Stability against breakup of an exciton on a neutral donor with hole mass 1 and electron masses 10 and 1.5 in a plane

Four point charges move in a continuous plane, with H = Σ pᵢ²/2mᵢ + Σᵢ<ⱼ qᵢqⱼ/rᵢⱼ and ħ = 1. Particles 1 to 4 have charges +1, −1, −1, +1 and masses ∞, 10, 1.5, 1. E is the bottom of the spectrum. Labels such as 12 name groups of particles. Is there a bound state, and by how much?

All bounds are rounded outwards (lower ones down, upper ones up). Percentages come from the printed numbers and, except the first trial function's, are rounded down.

By the HVZ theorem the continuum starts at the lowest breakup into two fragments. A trial energy proves binding only against lower bounds on those. A fragment with no attraction counts as 0, and a pair with attraction −g/r and ν = 1/mᵢ + 1/mⱼ has −2g²/ν. Triples are bounded below by a verified local energy (Barta) or by their pairs. Upper bounds come from Gaussians or from their own breakups. Rounded outwards:
12: g = 1, ν = 0.1, energy −20
13: g = 1, ν = 2/3, energy −3
24: g = 1, ν = 1.1, energy [−1.81819, −1.81818]
34: g = 1, ν = 5/3, energy −1.2
123: [−20.03328, −20.00000], not shown to be below its pair 12
124: [−20.03168, −20.00000], not shown to be below its pair 12
134: [−3.00776, −3.00000], not shown to be below its pair 13
234: [−1.86614, −1.85623], at least 2.0% below its pair 24

The breakups are:
fragments | their charges | energy
12 + 34 | 0, 0 | −21.2
124 + 3 | +1, −1 | [−20.03168, −20.00000]
123 + 4 | −1, +1 | [−20.03328, −20.00000]
13 + 24 | 0, 0 | [−4.81819, −4.81818]
134 + 2 | +1, −1 | [−3.00776, −3.00000]
234 + 1 | −1, +1 | [−1.86614, −1.85623]
14 + 23 | +2, −2 | 0
The lowest is 12 + 34.

A first trial function is exp(−Σ aᵢⱼrᵢⱼ²), with a₁₂ = 160, a₁₃ = 0.024, a₂₄ = 0.0087, a₃₄ = 0.56 and the rest zero. Its kinetic energy is Σaν ≈ (160 × 0.1 + 0.024 × 2/3 + 0.0087 × 1.1 + 0.56 × 5/3) ≈ 16.96. Each ⟨1/r⟩ is √(2π/Ω), where Ω is the pair's resistance in a network of conductances aᵢⱼ: Ω₁₂ = 0.006250, Ω₁₃ = 30.71, Ω₁₄ = 31.53, Ω₂₃ = 30.71, Ω₂₄ = 31.54, Ω₃₄ = 1.766. The potential energy is −31.71 − 0.4523 + 0.4464 + 0.4523 − 0.4463 − 1.886 ≈ −33.60. The total, about −16.64, is 22% short of −21.20000.

Sums of such Gaussians, with every aᵢⱼ locally optimized as a random search adds terms, under a growing cap on their widths, give in ball arithmetic the upper bounds U. Margins are relative, and rounded down.
Gaussians | U | margin below −21.20000 | seconds
1 | −16.643 | −21.5% | 0.09
3 | −20.668 | −2.51% | 0.3
8 | −21.123 | −0.364% | 0.8
20 | −21.19498 | −0.0237% | 1.8
60 | −21.19961 | −0.00184% | 4.3
200 | −21.19977 | −0.00109% | 12

The best U stays 2.3×10⁻⁴ above the fragments' upper bound, with ⟨r₂₄⟩ = 28 in the last trial state. So no binding is found, though these bounds don't exclude it. A separate splitting of H into triples gives E ≥ −21.293, so the binding energy is at most 0.0930.